# Superexchange as a rigorous lower bound: the π and unpaired electrons of the radical [N]=CF with its N–C bond stretched to 1.40 Å

The radical CHFN (SMILES [N]=CF), with its N–C bond stretched from 1.21 to 1.40 Å. It lies in the xy plane. We keep 5 electrons in 4 atom-centred combinations of ROHF/6-31G* orbitals of the doublet, and freeze the other 18. They are 1 = pz(F), 2 = pz(N), 3 = pz(C), 4 = p(N). Only the Coulomb integrals (pp|qq) and the larger exchange integrals (pq|pq) are kept, and the mean field of the others is included in h.

H = Σ h_pq E_pq + ½ Σ (pq|rs) (E_pq E_rs − δ_qr E_ps), where E_pq = a†_p↑ a_q↑ + a†_p↓ a_q↓. It is defined by these rounded integrals, in units of 5 millihartree, with h_pq = h_qp and (pq|rs) = (qp|rs) = (rs|pq). Any others are zero.
h11 = −467, h22 = −386, h33 = −361, h44 = −392, h12 = 4, h13 = −25, h23 = −26
(11|11) = 184, (11|22) = 42, (11|33) = 70, (11|44) = 44, (22|22) = 141, (22|33) = 68, (22|44) = 123, (33|33) = 124, (33|44) = 67, (44|44) = 132
(24|24) = 7

Proved bounds are rounded outwards, and the gaps between them come from the printed numbers. Means, estimates and other approximate numbers below are rounded one at a time, so a list of them can miss its exact total in the last digit, and one that shows as zero may just be small. The bounds and gains that are used to compare choices come from unrounded coefficients, so a proof with rounded ones can differ from them. Choices that are combined are tuned again together, so their gains do not simply add.

The aim is to bound the lowest energy E of 5 electrons from below, starting from the limit of weak hopping. Write n_p = E_pp, T_pq = E_pq + E_qp and S_p for the spin in orbital p, with numbers in place of subscripts, as in T12.

## Charges, spins and hops

An exchange integral K = (pq|pq) contributes −2K S_p·S_q − ½ K n_p n_q, and also moves a pair between the occupations (n_p, n_q) = (2, 0) and (0, 2) with the amplitude K. Adding K to the energy of each of those two makes that pair hopping a square. Dropping these squares leaves
H ≥ D + 4 T12 − 25 T13 − 26 T23 − 14 S2·S4,
where D depends only on the occupations. It is Σ h_pp n_p, plus (pp|pp) for each doubly occupied orbital, plus ((pp|qq) − ½ K) n_p n_q for each p < q, less K where they hold (2, 0) or (0, 2).

Writing the occupations of orbitals 1 to 4 in a row, D is lowest for 2111, where it is −1322.5. If the hops t T_pq between two singly occupied orbitals lead to occupations that are higher by Δ and Δ′, second-order perturbation theory lowers their singlet by J ≈ 2t²/Δ + 2t²/Δ′. That is Anderson's superexchange, which is an estimate and not a bound.

| hop | t | rise in D | estimated J |
| --- | --- | --- | --- |
| T12 | 4 | 111.5 (to 1211) | none |
| T13 | −25 | 95 (to 1121) | none |
| T23 | −26 | 44.5 (to 2201), 84.5 (to 2021) | 46.38 |

## A trial state

H is small enough to diagonalize numerically, so we use the ground state to choose the total spin and up to six ways to pair the spins. Start from a spin state Φ with the occupations 2111, creating the electrons in the order of their orbitals. A bracket [pq] means that the spins of p and q are ↑↓ − ↓↑, and any other lone spin is up. Then mix in the hops, with amplitudes that are tuned between 0 and twice the estimate −t/Δ, and rounded:
Φ = 5[23] − [24]
X = −0.06 E21 + 0.28 E31 + 0.47 E23 + 0.27 E32
ψ = (1 + X + X²/2) Φ
Summing exactly over its determinants gives, for the main couplings and hops,
⟨S2·S3⟩ ≈ −0.50, ⟨S2·S4⟩ ≈ 0.09
⟨T13⟩ ≈ 0.54, ⟨T23⟩ ≈ 1.64
The hops contribute −57.93 to its energy and the rest of H −1303.09, both rounded up, so E ≤ −1361.02.

## Completing the square on each hop

When orbitals p and q hold two electrons, T_pq connects only their singlet |s⟩ to |20⟩ and |02⟩, each with the amplitude √2. For any α, α′ > 0 take the vectors x = α|20⟩ + √2 t|s⟩ and y = α′|02⟩ + √2 t|s⟩. The nonnegative operator xx†/α + yy†/α′ is then that part of t T_pq, plus α|20⟩⟨20| + α′|02⟩⟨02| + J|s⟩⟨s|. When they hold one or three electrons, T_pq has the eigenvalues ±1, so t T_pq + |t| ≥ 0. Altogether,
t T_pq ≥ −F(n_p, n_q) − J |s⟩⟨s|, with J = 2t²/α + 2t²/α′,
where F(2, 0) = α, F(0, 2) = α′, F = |t| when n_p + n_q is odd, and F = 0 otherwise. On singly occupied orbitals |s⟩⟨s| = ¼ − S_p·S_q.

A larger α gives a smaller J, but it is taken from the energy of the ionic occupations, which mustn't sink below the rest. So α can be about Δ, less |t| for each other hop that the transfer leaves with an odd number of electrons, plus the spin energy that the transfer destroys. Occupations with two transfers limit the sum of two α, and at a fixed sum, Σ t²/α is least with each α in proportion to |t|. These values were tuned numerically, and each J is rounded up. To allow for rounding, the tuning for a proof keeps 1.5 millihartree to spare on all the occupations but those of Φ.

| hop | Σ of the sizes of the other hops at its ends | α | α′ | J |
| --- | --- | --- | --- | --- |
| T12 | 51 | 11 | 33 | 3.88 |
| T13 | 30 | 12 | 345 | 107.79 |
| T23 | 29 | 78 | 81 | 34.03 |

A hop that has an odd number of electrons in 2111 itself would lose a whole |t| there. But its two values of F need only have a product of at least t², so move most of the cost to the other side:
T12: F(1, 2) = 25 and F(2, 1) = 0.64
T13: F(1, 2) = 55 and F(2, 1) = 11.37

Now H is at least D − Σ F plus spin terms. These are −J/4 for each hop whose orbitals are both singly occupied, and the Heisenberg model
3.88 S1·S2 + 107.79 S1·S3 + 34.03 S2·S3 − 14 S2·S4

## Bounding the spins

In 2111 only orbitals 2, 3 and 4 have spins, so concentrate on the couplings among those, and bound each of the others by itself. Each S_p·S_q lies between −¾ and ¼, which gives about −29.02. But a spin can't satisfy all its couplings at once, so split the model into clusters and bound each whole. Three spins with the couplings a, b and c have their lowest doublet at −(a + b + c)/4 − ½ √(a² + b² + c² − ab − bc − ca), because adding (a + b + c)/4 leaves an operator whose square is constant on doublets.

- 34.03 S2·S3 − 14 S2·S4 has a, b, c = 34.03, −14, 0, so the lowest doublet is near −26.40 and the state with all spins up near 5.01. It is at least −26.4.

With −J/4 for each hop between lone spins, summed and rounded down, the spin terms in 2111 are at least −26.4 − 8.51 = −34.91.

## Checking the occupations

An empty or doubly occupied orbital has no spin, so it drops out of its clusters, and what is left of each is bounded in the same way, rounding down. What remains is a classical problem: to find the lowest total among the 16 ways to occupy the orbitals. The closest contenders are these.

| occupations | D − D(2111) | Σ F | spin terms, at least | total |
| --- | --- | --- | --- | --- |
| 2111 | 0 | 12.01 | −34.91 | −46.92 |
| 2012 | 2.5 | 48.37 | 0 | −45.87 |
| 2201 | 44.5 | 90 | 0 | −45.5 |
| 1022 | 94.5 | 140 | 0 | −45.5 |
| 1112 | 97.5 | 0 | −145.72 | −48.22 |
| 1211 | 111.5 | 51 | −107.8 | −47.3 |
| 0122 | 329.5 | 375 | 0 | −45.5 |

The other 9 have totals of at least −31.5. Hence E ≥ −1322.5 − 48.22 = −1370.72.

The lower bound is at most 9.70 below the upper bound. Evaluating each nonnegative part in ψ shows where that slack lies.

| part | slack |
| --- | --- |
| the squares for T12 | 0.29 |
| the squares for T13 | 1.72 |
| the squares for T23 | 1.44 |
| the squares for pair hopping | 0.00 |
| the bounds on the spin terms | 0.08 |
| occupations whose total isn't the lowest | 6.16 |
| rounding of the total and of the rows above | 0.01 |

## Letting α depend on the other orbitals

A transfer can cost much less once other electrons have moved, and a single α has to respect the cheapest case. The least rise in D for each of the main hops between lone spins, first from 2111 and then from any occupations with one electron at each of its ends, is: T23, 44.5 and −3.

The other orbitals' occupations commute with T_pq, so its squares may depend on them. When they differ from those in 2111, use other values β and β′ in place of α and α′. The singlet then costs 2t²/β + 2t²/β′, and any excess over J, rounded up, becomes F(1, 1).

With everything optimized again and nothing rounded, the bound would be about −1369.00 without any β. From there, using β for one hop would gain (computed, not proved): T23, 7.35. Do it for T23.

| hop | α | α′ | J | β, β′ and F(1, 1) |
| --- | --- | --- | --- | --- |
| T12 | 4.3 | 50 | 8.09 | none |
| T13 | 16 | 334 | 81.87 | none |
| T23 | 67 | 119 | 31.55 | 192, 33, 16.47 |

T12: F(1, 2) = 43 and F(2, 1) = 0.38
T13: F(1, 2) = 96 and F(2, 1) = 6.52

The clusters become
- 31.55 S2·S3 − 14 S2·S4 has a, b, c = 31.55, −14, 0, so the lowest doublet is near −24.59 and the state with all spins up near 4.39. It is at least −24.6.

With −J/4 for each hop between lone spins, summed and rounded down, the spin terms in 2111 are at least −24.6 − 7.89 = −32.49.

| occupations | D − D(2111) | Σ F | spin terms, at least | total |
| --- | --- | --- | --- | --- |
| 2111 | 0 | 6.9 | −32.49 | −39.39 |
| 2201 | 44.5 | 83 | 0 | −38.5 |
| 2021 | 84.5 | 123.3 | 0 | −38.8 |
| 1022 | 94.5 | 133 | 0 | −38.5 |
| 1121 | 95 | 122 | −11.6 | −38.6 |
| 1112 | 97.5 | 16.47 | −121.53 | −40.5 |
| 1211 | 111.5 | 69 | −81.88 | −39.38 |
| 1202 | 222.5 | 260 | 0 | −37.5 |
| 0122 | 329.5 | 364 | 0 | −34.5 |
| 0221 | 346.5 | 384 | 0 | −37.5 |

The other 6 have totals of at least −34.32. Hence E ≥ −1322.5 − 40.5 = −1363.

The lower bound is at most 1.98 below the upper bound. Evaluating each nonnegative part in ψ shows where that slack lies.

| part | slack |
| --- | --- |
| the squares for T12 | 0.38 |
| the squares for T13 | 0.09 |
| the squares for T23 | 0.08 |
| the squares for pair hopping | 0.00 |
| the bounds on the spin terms | 0.08 |
| occupations whose total isn't the lowest | 1.35 |

## Result

So −1363.00 ≤ E ≤ −1361.02 is proved for this Hamiltonian. The window is 1.98 wide (about 9.9 millihartree). Diagonalizing in floating point gives E ≈ −1361.04, which isn't part of the proof.

# The same method for two Cl–O σ bonds of dichlorine monoxide with its Cl1–O and O–Cl3 bonds stretched to 1.90 Å

Dichlorine monoxide (Cl₂O, SMILES ClOCl, with its heavy atoms numbered from the left), with its Cl1–O and O–Cl3 bonds stretched from 1.69 to 1.90 Å. We keep 4 electrons in 4 atom-centred combinations of RHF/6-31G orbitals, and freeze the other 38. They are 1 = p(Cl1→O), 2 = p(O→Cl1), 3 = p(O→Cl3), 4 = p(Cl3→O). Only the Coulomb integrals (pp|qq) and the larger exchange integrals (pq|pq) are kept, and the mean field of the others is included in h.

H = Σ h_pq E_pq + ½ Σ (pq|rs) (E_pq E_rs − δ_qr E_ps), where E_pq = a†_p↑ a_q↑ + a†_p↓ a_q↓. It is defined by these rounded integrals, in millihartree, with h_pq = h_qp and (pq|rs) = (qp|rs) = (rs|pq). Any others are zero.
h11 = −1447, h22 = −2283, h33 = −2283, h44 = −1447, h12 = −194, h13 = −2, h14 = −29, h23 = −65, h24 = −2, h34 = −194
(11|11) = 571, (11|22) = 350, (11|33) = 303, (11|44) = 188, (22|22) = 866, (22|33) = 757, (22|44) = 303, (33|33) = 866, (33|44) = 350, (44|44) = 571
(23|23) = 56

The aim is to bound the lowest energy E of 4 electrons from below, starting from the limit of weak hopping.

## Charges, spins and hops

An exchange integral K = (pq|pq) contributes −2K S_p·S_q − ½ K n_p n_q, and also moves a pair between the occupations (n_p, n_q) = (2, 0) and (0, 2) with the amplitude K. Adding K to the energy of each of those two makes that pair hopping a square. Dropping these squares leaves
H ≥ D − 194 T12 − 2 T13 − 29 T14 − 65 T23 − 2 T24 − 194 T34 − 112 S2·S3,
where D depends only on the occupations. It is Σ h_pp n_p, plus (pp|pp) for each doubly occupied orbital, plus ((pp|qq) − ½ K) n_p n_q for each p < q, less K where they hold (2, 0) or (0, 2).

Writing the occupations of orbitals 1 to 4 in a row, D is lowest for 1111, where it is −5237.

| hop | t | rise in D | estimated J |
| --- | --- | --- | --- |
| T12 | −194 | 516 (to 2011), 221 (to 0211) | 486.5 |
| T13 | −2 | 563 (to 2101), 268 (to 0121) | 0.0 |
| T14 | −29 | 383 (to 2110), 383 (to 0112) | 8.8 |
| T23 | −65 | 81 (to 1201), 81 (to 1021) | 208.6 |
| T24 | −2 | 268 (to 1210), 563 (to 1012) | 0.0 |
| T34 | −194 | 221 (to 1120), 516 (to 1102) | 486.5 |

## A trial state

H is small enough to diagonalize numerically, so we use the ground state to choose the total spin and up to six ways to pair the spins. Start from a spin state Φ with the occupations 1111, creating the electrons in the order of their orbitals. A bracket [pq] means that the spins of p and q are ↑↓ − ↓↑. Then mix in the hops, with amplitudes that are tuned between 0 and twice the estimate −t/Δ, and rounded:
Φ = 5[12][34] + [13][24]
X = 0.3 E12 + 0.46 E21 + 0.01 E31 + 0.11 E23 + 0.11 E32 + 0.01 E24 + 0.46 E34 + 0.3 E43
ψ = (1 + X + X²/2) Φ
Summing exactly over its determinants gives, for the main couplings and hops,
⟨S1·S2⟩ ≈ −0.56, ⟨S2·S3⟩ ≈ 0.05, ⟨S3·S4⟩ ≈ −0.56
⟨T12⟩ ≈ 1.63, ⟨T23⟩ ≈ 0.11, ⟨T34⟩ ≈ 1.63
The hops contribute −637.73 to its energy and the rest of H −5088.39, both rounded up, so E ≤ −5726.1.

## Completing the square on each hop

These values were tuned numerically, and each J is rounded up.

| hop | Σ of the sizes of the other hops at its ends | α | α′ | J |
| --- | --- | --- | --- | --- |
| T12 | 98 | 471 | 471 | 319.7 |
| T13 | 482 | 196 | 196 | 0.1 |
| T14 | 392 | 42 | 42 | 80.1 |
| T23 | 392 | 94 | 94 | 179.8 |
| T24 | 482 | 196 | 196 | 0.1 |
| T34 | 98 | 471 | 471 | 319.7 |

Now H is at least D − Σ F plus spin terms. These are −J/4 for each hop whose orbitals are both singly occupied, and the Heisenberg model
319.7 S1·S2 + 0.1 S1·S3 + 80.1 S1·S4 + 67.8 S2·S3 + 0.1 S2·S4 + 319.7 S3·S4

## Bounding the spins

Each S_p·S_q lies between −¾ and ¼, which gives about −590.6. But a spin can't satisfy all its couplings at once, so split the model into clusters and bound each whole. The formula for three spins also gives the lowest singlet of four spins, with a, b, c = J12 + J34, J13 + J24, J14 + J23 in terms of their couplings. Every level of four spins that isn't a singlet appears among the four states with one spin down.

- 319.7 S1·S2 + 0.1 S1·S3 + 80.1 S1·S4 + 67.8 S2·S3 + 0.1 S2·S4 + 319.7 S3·S4 has a, b, c = 639.4, 0.2, 147.9, so the lowest singlet is near −486.7, the lowest state with one spin down near −196.9 and the state with all spins up near 196.9. It is at least −486.7.

With −J/4 for each hop between lone spins, summed and rounded down, the spin terms in 1111 are at least −486.7 − 224.9 = −711.6.

## Checking the occupations

What remains is a classical problem: to find the lowest total among the 19 ways to occupy the orbitals. The closest contenders are these.

| occupations | D − D(1111) | Σ F | spin terms, at least | total |
| --- | --- | --- | --- | --- |
| 1111 | 0 | 0 | −711.6 | −711.6 |
| 1120 and one more with the same numbers | 221 | 569 | −319.8 | −667.8 |
| 2020 and one more with the same numbers | 370 | 1078 | 0 | −708 |
| 0220 | 753 | 1334 | 0 | −581 |

The other 13 have totals of at least −485.2. Hence E ≥ −5237 − 711.6 = −5948.6.

The lower bound is at most 222.5 below the upper bound.

| part | slack |
| --- | --- |
| the squares for T12 | 37.2 |
| the squares for T23 | 35.1 |
| the squares for T34 | 37.2 |
| the squares for the weaker hops | 43.3 |
| the squares for pair hopping | 2.3 |
| the bounds on the spin terms | 14.9 |
| occupations whose total isn't the lowest | 52.4 |
| rounding of the total and of the rows above | 0.1 |

## Letting α depend on the other orbitals

The least rise in D for each of the main hops between lone spins, first from 1111 and then from any occupations with one electron at each of its ends, is: T12, 221 and −146; T13, 268 and −5; T14, 383 and 289; T23, 81 and −13; T24, 268 and −5; T34, 221 and −146.

The other orbitals' occupations commute with T_pq, so its squares may depend on them. When they differ from those in 1111, use other values β and β′ in place of α and α′.

With everything optimized again and nothing rounded, the bound would be about −5947.0 without any β. From there, using β for one hop would gain (computed, not proved): T12, 53.0; T13, 0.0; T14, 26.7; T23, 48.6; T24, 0.0; T34, 53.0. Doing it for all of these would gain 98.1. A hop can help with others though not alone, so start from all of them, and leave out each in turn, smallest gain first, if nine tenths of that total remains. Do it for T12, T23 and T34.

| hop | α | α′ | J | β, β′ and F(1, 1) |
| --- | --- | --- | --- | --- |
| T12 | 703 | 408 | 291.6 | 454, 454, 40 |
| T13 | 184 | 183 | 0.1 | none |
| T14 | 49 | 49 | 68.7 | none |
| T23 | 238 | 238 | 71.1 | 28, 28, 532.5 |
| T24 | 183 | 184 | 0.1 | none |
| T34 | 408 | 703 | 291.6 | 454, 454, 40 |

The clusters become
- 291.6 S1·S2 + 0.1 S1·S3 + 68.7 S1·S4 − 40.9 S2·S3 + 0.1 S2·S4 + 291.6 S3·S4 has a, b, c = 583.2, 0.2, 27.8, so the lowest singlet is near −437.7, the lowest state with one spin down near −162.7 and the state with all spins up near 152.8. It is at least −437.7.

With −J/4 for each hop between lone spins, summed and rounded down, the spin terms in 1111 are at least −437.7 − 180.8 = −618.5.

| occupations | D − D(1111) | Σ F | spin terms, at least | total |
| --- | --- | --- | --- | --- |
| 1111 | 0 | 0 | −618.5 | −618.5 |
| 1201 and one more with the same numbers | 81 | 630 | −68.8 | −617.8 |
| 1120 and one more with the same numbers | 221 | 546 | −291.6 | −616.6 |
| 2020 and one more with the same numbers | 370 | 985 | 0 | −615 |
| 2110 and one more with the same numbers | 383 | 973.5 | −28.1 | −618.6 |
| 2011 and one more with the same numbers | 516 | 841 | −291.6 | −616.6 |

The other 8 have totals of at least −521. Hence E ≥ −5237 − 618.6 = −5855.6.

The lower bound is at most 129.5 below the upper bound.

| part | slack |
| --- | --- |
| the squares for T12 | 24.3 |
| the squares for T23 | 21.6 |
| the squares for T34 | 24.3 |
| the squares for the weaker hops | 41.0 |
| the squares for pair hopping | 2.3 |
| the bounds on the spin terms | 4.7 |
| occupations whose total isn't the lowest | 11.3 |

## Result

So −5855.6 ≤ E ≤ −5726.1 is proved for this Hamiltonian. The window is 129.5 millihartree wide. Diagonalizing in floating point gives E ≈ −5755.6, which isn't part of the proof.

# The same method for two Cl–O σ bonds of dichlorine monoxide with its Cl1–O and O–Cl3 bonds stretched to 2.95 Å

Dichlorine monoxide (Cl₂O, SMILES ClOCl, with its heavy atoms numbered from the left), with its Cl1–O and O–Cl3 bonds stretched from 1.69 to 2.95 Å. We keep 4 electrons in 4 atom-centred combinations of RHF/6-31G orbitals, and freeze the other 38. They are 1 = p(Cl1→O), 2 = p(O→Cl1), 3 = p(O→Cl3), 4 = p(Cl3→O). Only the Coulomb integrals (pp|qq) and the larger exchange integrals (pq|pq) are kept, and the mean field of the others is included in h.

H = Σ h_pq E_pq + ½ Σ (pq|rs) (E_pq E_rs − δ_qr E_ps), where E_pq = a†_p↑ a_q↑ + a†_p↓ a_q↓. It is defined by these rounded integrals, in millihartree, with h_pq = h_qp and (pq|rs) = (qp|rs) = (rs|pq). Any others are zero.
h11 = −1070, h22 = −1796, h33 = −1796, h44 = −1070, h12 = −31, h13 = 6, h14 = −3, h23 = −3, h24 = 6, h34 = −31
(11|11) = 519, (11|22) = 204, (11|33) = 190, (11|44) = 112, (22|22) = 775, (22|33) = 697, (22|44) = 190, (33|33) = 775, (33|44) = 204, (44|44) = 519
(23|23) = 39

The aim is to bound the lowest energy E of 4 electrons from below, starting from the limit of weak hopping.

## Charges, spins and hops

An exchange integral K = (pq|pq) contributes −2K S_p·S_q − ½ K n_p n_q, and also moves a pair between the occupations (n_p, n_q) = (2, 0) and (0, 2) with the amplitude K. Adding K to the energy of each of those two makes that pair hopping a square. Dropping these squares leaves
H ≥ D − 31 T12 + 6 T13 − 3 T14 − 3 T23 + 6 T24 − 31 T34 − 78 S2·S3,
where D depends only on the occupations. It is Σ h_pp n_p, plus (pp|pp) for each doubly occupied orbital, plus ((pp|qq) − ½ K) n_p n_q for each p < q, less K where they hold (2, 0) or (0, 2).

Writing the occupations of orbitals 1 to 4 in a row, D is lowest for 1111, where it is −4154.5.

| hop | t | rise in D | estimated J |
| --- | --- | --- | --- |
| T12 | −31 | 475.5 (to 2011), 410.5 (to 0211) | 8.7 |
| T13 | 6 | 489.5 (to 2101), 424.5 (to 0121) | 0.3 |
| T14 | −3 | 407 (to 2110), 407 (to 0112) | 0.1 |
| T23 | −3 | 58.5 (to 1201), 58.5 (to 1021) | 0.6 |
| T24 | 6 | 424.5 (to 1210), 489.5 (to 1012) | 0.3 |
| T34 | −31 | 410.5 (to 1120), 475.5 (to 1102) | 8.7 |

## A trial state

H is small enough to diagonalize numerically, so we use the ground state to choose the total spin and up to six ways to pair the spins. Start from a spin state Φ with the occupations 1111, creating the electrons in the order of their orbitals. A bracket [pq] means that the spins of p and q are ↑↓ − ↓↑. Then mix in the hops, with amplitudes that are tuned between 0 and twice the estimate −t/Δ, and rounded:
Φ = 5[12][34] + 4[13][24]
X = 0.06 E12 + 0.07 E21 − 0.01 E13 − 0.01 E31 + 0.02 E23 + 0.02 E32 − 0.01 E24 − 0.01 E42 + 0.07 E34 + 0.06 E43
ψ = (1 + X + X²/2) Φ
Summing exactly over its determinants gives, for the main couplings and hops,
⟨S1·S2⟩ ≈ −0.55, ⟨S2·S3⟩ ≈ 0.24, ⟨S3·S4⟩ ≈ −0.55
⟨T12⟩ ≈ 0.41, ⟨T34⟩ ≈ 0.41
The hops contribute −25.98 to its energy and the rest of H −4161.34, both rounded up, so E ≤ −4187.3.

## Completing the square on each hop

These values were tuned numerically, and each J is rounded up.

| hop | Σ of the sizes of the other hops at its ends | α | α′ | J |
| --- | --- | --- | --- | --- |
| T12 | 18 | 237 | 237 | 16.3 |
| T13 | 68 | 265 | 265 | 0.6 |
| T14 | 74 | 4 | 4 | 9 |
| T23 | 74 | 4 | 4 | 9 |
| T24 | 68 | 265 | 265 | 0.6 |
| T34 | 18 | 237 | 237 | 16.3 |

Now H is at least D − Σ F plus spin terms. These are −J/4 for each hop whose orbitals are both singly occupied, and the Heisenberg model
16.3 S1·S2 + 0.6 S1·S3 + 9 S1·S4 − 69 S2·S3 + 0.6 S2·S4 + 16.3 S3·S4

## Bounding the spins

Each S_p·S_q lies between −¾ and ¼, which gives about −49.4. But a spin can't satisfy all its couplings at once, so split the model into clusters and bound each whole.

- 16.3 S1·S2 + 0.6 S1·S3 + 9 S1·S4 − 69 S2·S3 + 0.6 S2·S4 + 16.3 S3·S4 has a, b, c = 32.6, 1.2, −60, so the lowest singlet is near −34.2, the lowest state with one spin down near −24.8 and the state with all spins up near −6.6. It is at least −34.3.

With −J/4 for each hop between lone spins, summed and rounded down, the spin terms in 1111 are at least −34.3 − 13 = −47.3.

## Checking the occupations

What remains is a classical problem: to find the lowest total among the 19 ways to occupy the orbitals. The closest contenders are these.

| occupations | D − D(1111) | Σ F | spin terms, at least | total |
| --- | --- | --- | --- | --- |
| 1111 | 0 | 0 | −47.3 | −47.3 |
| 1201 and one more with the same numbers | 58.5 | 78 | −9.1 | −28.6 |
| 2020 and one more with the same numbers | 437.5 | 482 | 0 | −44.5 |
| 2200 and one more with the same numbers | 493.5 | 538 | 0 | −44.5 |

The other 12 have totals of at least 90.8. Hence E ≥ −4154.5 − 47.3 = −4201.8.

The lower bound is at most 14.5 below the upper bound.

| part | slack |
| --- | --- |
| the squares for T12 | 3.5 |
| the squares for T34 | 3.5 |
| the squares for the weaker hops | 0.9 |
| the squares for pair hopping | 0.0 |
| the bounds on the spin terms | 0.9 |
| occupations whose total isn't the lowest | 5.7 |

## Letting α depend on the other orbitals

The least rise in D for each of the main hops between lone spins, first from 1111 and then from any occupations with one electron at each of its ends, is: T12, 410.5 and −38; T13, 424.5 and 4; T14, 407 and 379; T23, 58.5 and 30.5; T24, 424.5 and 4; T34, 410.5 and −38.

The other orbitals' occupations commute with T_pq, so its squares may depend on them. When they differ from those in 1111, use other values β and β′ in place of α and α′.

With everything optimized again and nothing rounded, the bound would be about −4201.3 without any β. From there, using β for one hop would gain (computed, not proved): T12, 11.9; T13, 0.2; T14, 0.4; T23, 0.4; T24, 0.2; T34, 11.9. Doing it for all of these would gain 13.1. A hop can help with others though not alone, so start from all of them, and leave out each in turn, smallest gain first, if nine tenths of that total remains. Do it for T34.

| hop | α | α′ | J | β, β′ and F(1, 1) |
| --- | --- | --- | --- | --- |
| T12 | 417 | 363 | 10 | none |
| T13 | 257 | 257 | 0.6 | none |
| T14 | 4.2 | 7.7 | 6.7 | none |
| T23 | 7.7 | 4.2 | 6.7 | none |
| T24 | 257 | 257 | 0.6 | none |
| T34 | 416 | 481 | 8.7 | 45, 92, 55 |

The clusters become
- 10 S1·S2 + 0.6 S1·S3 + 6.7 S1·S4 − 71.3 S2·S3 + 0.6 S2·S4 + 8.7 S3·S4 has a, b, c = 18.7, 1.2, −64.6, so the lowest singlet is near −26.9, the lowest state with one spin down near −23.2 and the state with all spins up near −11.2. It is at least −26.9.

With −J/4 for each hop between lone spins, summed and rounded down, the spin terms in 1111 are at least −26.9 − 8.4 = −35.3.

| occupations | D − D(1111) | Σ F | spin terms, at least | total |
| --- | --- | --- | --- | --- |
| 1111 | 0 | 0 | −35.3 | −35.3 |
| 1021 | 58.5 | 78.2 | −6.8 | −26.5 |
| 1201 | 58.5 | 81.7 | −6.8 | −30 |
| 1120 | 410.5 | 434 | −10 | −33.5 |
| 0211 | 410.5 | 436 | −8.8 | −34.3 |
| 2020 and one more with the same numbers | 437.5 | 470.4 | 0 | −32.9 |
| 2011 | 475.5 | 490 | −8.8 | −23.3 |
| 1102 | 475.5 | 499 | −10 | −33.5 |
| 2200 and one more with the same numbers | 493.5 | 525.9 | 0 | −32.4 |

The other 8 have totals of at least 98.8. Hence E ≥ −4154.5 − 35.3 = −4189.8.

The lower bound is at most 2.5 below the upper bound.

| part | slack |
| --- | --- |
| the squares for T12 | 0.4 |
| the squares for T34 | 0.8 |
| the squares for the weaker hops | 0.9 |
| the squares for pair hopping | 0.0 |
| the bounds on the spin terms | 0.2 |
| occupations whose total isn't the lowest | 0.2 |

## Result

So −4189.8 ≤ E ≤ −4187.3 is proved for this Hamiltonian. The window is 2.5 millihartree wide. Diagonalizing in floating point gives E ≈ −4187.4, which isn't part of the proof.